Young-diagram inequalities for an SU(4) strip with one site, one triangle and five squares per cell

For each n ∈ ℤ, the site aₙ has four states (colours), P swaps two sites, and

H = Σₙ [P(aₙ, aₙ₊₂) + P(aₙ, aₙ₊₃) + P(aₙ, aₙ₊₄)].

Bound the ground-state energy per site, e, in exact rationals.

Bounds are rounded outwards (lower ones down, upper ones up), but values after ≈ are rounded to the nearest. The gap and percentages come from the printed bounds.

Averaged over n, let x = ⟨P(aₙ, aₙ₊₂)⟩, y = ⟨P(aₙ, aₙ₊₃)⟩ and z = ⟨P(aₙ, aₙ₊₄)⟩, so that e = x + y + z. A block here is two groups of sites, with one coupling inside each and one between them. The sum P(A) of all swaps in a group equals Σ(column − row) over the boxes of its Young diagram, which has at most four rows and is written by row lengths. The swaps across are P(A; B) = P(A ∪ B) − P(A) − P(B), and α⊗β → γ gives the diagrams of A, B and A ∪ B. A block's lowest level is a linear inequality on the means, and a linear program combines these.

Single bonds give x ≥ −1, y ≥ −1 and z ≥ −1, so e ≥ −1 − 1 − 1 = −3. Such blocks of three or four gain nothing in x, y and z alone.

Blocks of five sites:
- P(a₃, a₄, a₅; a₁, a₇) is least for [21]⊗[11] → [2111], at −5 − 0 + 1 = −4, so x + y + z ≥ −2 (the last optimum had −3).
Then e = (x + y + z) ≥ −2. An optimal point is x = −1/2, y = −1/2, z = −1.

Blocks of six sites:
- P(a₁, a₂, a₇, a₈; a₄, a₅) is least for [211]⊗[2] → [2211], at −5 + 2 − 1 = −4, tied with [22]⊗[11] → [2211], [22]⊗[2] → [222] and [31]⊗[11] → [3111], so x + 2y + z ≥ −2 (was −5/2).
- P(a₁, a₂, a₃, a₇, a₉; a₅) is least for [221]⊗[1] → [2211], at −5 + 2 = −3, tied with [311]⊗[1] → [3111], so 2x + y + 2z ≥ −3 (was −7/2).
Then e = (1/3)(x + 2y + z) + (1/3)(2x + y + 2z) ≥ −2/3 − 1 = −5/3 ≈ −1.6667. An optimal point is x = −13/15, y = −1/3, z = −7/15.

All two-group blocks of up to six among nine consecutive sites, with 8 unknowns, stay at −5/3.

From above, take products of antisymmetrized blocks. A swap is −1 inside one, and between blocks its mean is the chance of equal colours. Periods of 1, 2, 3 and 4 sites were searched.
- Single sites, repeated every three sites: give colour 1 to a₁, colour 2 to a₂ and colour 3 to a₃. Then x = 0, y = 1 and z = 0, so e ≤ 1.
- Pairs, repeated every four sites: antisymmetrize a₁a₄ in colours {1, 2} and a₃a₆ in colours {3, 4}. Then x = 0, y = (−2×1 + 2×0)/4 = −1/2 and z = 1/2, so e ≤ 0.
- Up to four sites, repeated every four sites: antisymmetrize a₁a₃a₄a₆ in a singlet. Then x = (−2×1 + 2×1/4)/4 = −3/8, y = (−2×1 + 2×1/4)/4 = −3/8 and z = 1/4, so e ≤ −1/2 = −0.5.

Numerically, weighted clusters of 8 sites certify e ≥ −1.867 (3 s), and a matrix-product state of bond dimension 32 certifies e ≤ −0.993 (7 s). The gap between the rational bounds −5/3 and −1/2 is 1.17, about 67% of the best upper bound's depth below the infinite-temperature energy of 0.75.

The matrix-product state has x = −0.651, y = −0.119 and z = −0.223 (uncertified).

With coupling J on the z bonds, e = x + y + Jz. Other blocks then matter too:
- P(a₁, a₂, a₆, a₇; a₄) is least for [211]⊗[1] → [2111], at −5 + 2 = −3, so x + y ≥ −3/2.
- 2P(a₁, a₅; a₃) − P(a₁, a₅) is least for [11]⊗[1] → [111], at 2(−3 + 1) − (−1) = −3, tied with [2]⊗[1] → [21], so 4x − z ≥ −3.

J | optimal x, y, z | e ≥
0 to 3/8 | −2/3, −5/6, 1/3 | −3/2 + (1/3)J
3/8 to 1 | −13/15, −1/3, −7/15 | −6/5 − (7/15)J
1 to 4 | −1/3, −1/3, −1 | −2/3 − J